Ground-state phase diagram of the hard-core lattice gas on the triangular lattice

The infinite triangular lattice consists of the integer points (x, y), with metric R² = x² + xy + y². Each site has an occupation n = 0 or 1, and H = Σ V nᵢnⱼ − Σ μ nᵢ, counting each pair once, with couplings labelled by symmetry class. No two particles may form a pair of class 1, 2, 3 or 4.

class | R² | example | pairs per site
1 | 1 | (0,0) to (1,0) | 3
2 | 3 | (0,0) to (1,1) | 3
3 | 4 | (0,0) to (2,0) | 3
4 | 7 | (0,0) to (2,1) | 6
5 | 9 | (0,0) to (3,0) | 3
6 | 12 | (0,0) to (2,2) | 3

Bound the ground-state energy per site, E₀, for all real V₅, V₆ and μ.

With spatial averages θ = ⟨n⟩ and P = ⟨nᵢnⱼ⟩, the energy per site is E = −μθ + 3V₅P₅ + 3V₆P₆. An inequality that holds in every state of a small cluster can be averaged over all the cluster's symmetry images. That makes it a linear constraint on these moments in any configuration, periodic or not. Below, a, b, c, … are the values on a cluster's sites, in order, and brackets give the classes of their pairs.

On the right triangle a (−2,0), b (1,0), c (0,2) [bc excluded; ab in class 5; ac in 6], the integer N = b+c−a has ⟨N⟩ = θ and ⟨N²⟩ = 3θ − 2P₅ − 2P₆, so N(N−1) ≥ 0 gives L₁ = θ − P₅ − P₆ ≥ 0.
On the 15-site cluster a (0,−1), b (1,−1), c (2,−1), d (3,−1), e (−1,0), f (0,0), g (1,0), k (2,0), l (−1,1), m (0,1), o (1,1), p (2,1), r (−1,2), s (0,2), t (1,2), add these lines, whose means follow the arrows:
  −(a + b + c + f + g + k + l + m + o + p + r + s + t) → −13θ
  as + bt + cr + lp → 4P₅
  ap → P₆
  at − de → 0, in a further class 7, with R² = 13
Over 31 allowed states the least sum is −1, so L₂ = 1 − 13θ + 4P₅ + P₆ ≥ 0.

These, with the obvious P₅ ≥ 0 and P₆ ≥ 0, enclose a polytope with 4 vertices. As E is linear, its least value at a vertex bounds E₀ from below.

vertex | k with Lₖ = 0 | θ | P₅ | P₆ | E
I | 1 | 0 | 0 | 0 | 0
II | 1, 2 | 1/9 | 1/9 | 0 | (3V₅ − μ)/9
III | 1, 2 | 1/12 | 0 | 1/12 | (3V₆ − μ)/12
IV | 2 | 1/13 | 0 | 0 | −μ/13

Periodic structures realize these:
I: the empty lattice.
II: particles only at (0,0), with periods (3,0), (0,3) (9-site 3×3 cell).
III: particles only at (0,0), with periods (2,2), (−2,4) (12-site 2√3×2√3 cell).
IV: particles only where 3x − y ≡ 0 mod 13 (13-site √13×√13 cell).

As all 4 are realized, the bound is always exact. A realized vertex is a ground state wherever no adjacent vertex (in brackets) is lower:
I: 3V₅ ≥ μ (II), 3V₆ ≥ μ (III), μ ≤ 0 (IV).
II: μ ≥ 3V₅ (I), 9V₆ + μ ≥ 12V₅ (III), 4μ ≥ 39V₅ (IV).
III: μ ≥ 3V₆ (I), 12V₅ ≥ 9V₆ + μ (II), μ ≥ 39V₆ (IV).
IV: μ ≥ 0 (I), 39V₅ ≥ 4μ (II), 39V₆ ≥ μ (III).

The last table starts from the box in which each moment has its own range, and admits the Lₖ by cluster size. It counts the region's vertices and those that a structure realizes. The searches whose results were kept took 0.03 s, with candidate clusters and inequalities already listed.

inequalities | vertices | realized | relative volume
none | 8 | 1 | 8420
up to 3 sites | 4 | 1 | 1400
up to 15 sites | 4 | 4 | 1.00